Is there a gap in a chain that penalizes one entangled pair state?

Each site of an infinite chain has the states |0⟩, |1⟩, |2⟩, |3⟩, and H = Σhᵢ, where hᵢ acts on 2 consecutive sites as P₁ + P₂, with orthogonal projectors on
P₁: 2|01⟩ − |12⟩ − 2|20⟩ − |33⟩
P₂: |13⟩
Bound Δ, the infimum of the positive spectrum over all finite defects and domain walls between zero-energy states.

All bounds are rounded outwards (lower ones down, upper ones up). The percentage width comes from the printed bounds.

Up to period 3, the repeating patterns on which no term acts are 0, 1, 2, 03, 23, 003, 021, 023, 031 and 223.

Upper bounds. H maps a finite defect in such patterns only to other shapes and positions of it, and any positive level among these is at least Δ (z is the Bloch phase per step, tried at ±1). A search of hundreds of defects for low levels gave these examples:
- …000 1 222…, …000 20 222… and …000 33 222… form a closed class, which travels in steps of 1. On it 10H = [[5−2z−2z⁻¹,−4+2z⁻¹,−2+z⁻¹], [−4+2z,4,2], [−2+z,2,1]]. At z = 1 there are 2 zero modes, and the next level is 3/5.
- …111 2 000…, …111 01 000… and …111 33 000… form a closed class, which travels in steps of 1. On it 10H = [[5+2z+2z⁻¹,−2−4z⁻¹,1+2z⁻¹], [−2−4z,4,−2], [1+2z,−2,11]]. At z = −1 there is 1 zero mode, and the next level is (8 − √14)/10 ≤ 0.4259.
- …222 0 111…, …222 12 111… and …222 33 111… form a closed class, which travels in steps of 1. On it 10H = [[8−4z−4z⁻¹,2−2z⁻¹,2−2z⁻¹], [2−2z,1,1], [2−2z,1,1]]. At z = 1 there are 2 zero modes, and the next level is 1/5.
- …111 22 0303… reaches more than 1000 shapes. Keeping 3, 10, 40, 200, 1000 of them, always adding the narrowest neighbour (widths up to 3, 3, 5, 7, 11), and minimizing ⟨H²⟩/⟨H⟩, which ignores zero modes, gives Δ ≤ 0.834, 0.570, 0.208, 0.187, 0.187.

On 3 sites, h₁+h₂ splits the strings on which it acts into connected classes:
001 012 020 033 122 202 332: [[4,−2,−4,−2,0,0,0], [−2,5,2,1,−2,−4,−2], [−4,2,4,2,0,0,0], [−2,1,2,1,0,0,0], [0,−2,0,0,1,2,1], [0,−4,0,0,2,4,2], [0,−2,0,0,1,2,1]]/10, eigenvalues 0 (×5), 4/5, 6/5
010 101 112 120 133 200 330: [[4,0,0,−2,0,−4,−2], [0,4,−2,−4,−2,0,0], [0,−2,1,2,1,0,0], [−2,−4,2,5,2,2,1], [0,−2,1,2,11,0,0], [−4,0,0,2,0,4,2], [−2,0,0,1,0,2,1]]/10, characteristic polynomial x⁴(x − 1)(50x² − 100x + 43), eigenvalues 0 (×4), (10 − √14)/10, 1, (10 + √14)/10
011 121 201 212 220 233 331: [[4,−2,−4,0,0,0,−2], [−2,1,2,0,0,0,1], [−4,2,8,−2,−4,−2,2], [0,0,−2,1,2,1,0], [0,0,−4,2,4,2,0], [0,0,−2,1,2,1,0], [−2,1,2,0,0,0,1]]/10, eigenvalues 0 (×5), 3/5, 7/5
013 123 203 301 312 320 333: [[14,−2,−4,0,0,0,−2], [−2,1,2,0,0,0,1], [−4,2,4,0,0,0,2], [0,0,0,4,−2,−4,−2], [0,0,0,−2,1,2,1], [0,0,0,−4,2,4,2], [−2,1,2,−2,1,2,2]]/10, characteristic polynomial x⁴(x − 1)(100x² − 200x + 59), eigenvalues 0 (×4), (10 − √41)/10, 1, (10 + √41)/10
113 (and 5 more with this spectrum): 1

A short certificate, checked exactly, is M = 0.14{h₁,h₂} + 0.86{h₂,h₃} + {h₁,h₃} + ΣᵢΣ_P aᵢ(P) Pᵢ ≥ 0, where h = ΣP:
projector | a₁, a₂, a₃ | 1 − Σa
P₁ | 0.08, 0.58, 0.28 | 0.06
P₂ | 0.05, 0.33, 0.56 | 0.06
The anticommutators have total weight 1 at each distance up to 2, as in H², and farther terms commute and have products ≥ 0. So the translates of M add up to at most H² − 0.06H, and Δ ≥ 0.06.

Lower bounds. Let εₘ be the least nonzero level of m consecutive terms with open ends. Terms more than 1 apart commute, so their products are ≥ 0, and ‖h‖ ≤ 1. Squaring the block and adding its translates, as Knabe did, then gives Δ ≥ (mεₘ − 1)/(m − 1), which no length below makes positive. Gosset and Mozgunov's weights j(m + 1 − j) on the terms give (35/32)(ε₅ − 1/7) at m = 5. More flexibly, a semidefinite program makes Σᵢⱼhᵢhⱼ/(m − |i − j|) − γΣhᵢ/m + Y⊗1 − 1⊗Y ≥ 0 on the block, where Y acts on the excited states of m − 1 terms, within each class of strings that they connect. Over all translates Y cancels and only distant products are missing, so H² ≥ γH and Δ ≥ γ.
m | largest matrix | εₘ ≥ | in the class of | Gosset–Mozgunov | unknowns in Y | γ | seconds
2 | 7 | 0.3596 | 013 | none | 2 | 0.00481 | 0.04
3 | 28 | 0.2661 | 0103 | none | 24 | 0.0931 | 0.2
4 | 58 | 0.2173 | 00103 | 0.0205 | 278 | 0.121 | 0.7
5 | 232 | 0.1905 | 001023 | 0.0521 | 3277 | 0.126 | 14

What mattered at m = 4. Each version of that inequality is limited by a worst block state (uncertified), whose products at distance 0, 1, … add up to about the best γ, in units of its energy. With Y = 0 it has 16, 29, 34, 21% of its energy on successive terms, whereas Y forces equal shares.
version | % of its energy in the leading parts of h | products by distance | γ
Y = 0 | P₁: 53, P₂: 47 | 1.000, −1.051, 0.013, 0.001 | none
no products beyond distance 1 | P₁: 55, P₂: 45 | 1.0000, −0.9433 | 0.0566
full | P₁: 54, P₂: 46 | 1.000, −0.902, 0.019, 0.004 | 0.121

So 0.126 ≤ Δ ≤ 0.187, a width of 33% of the upper bound.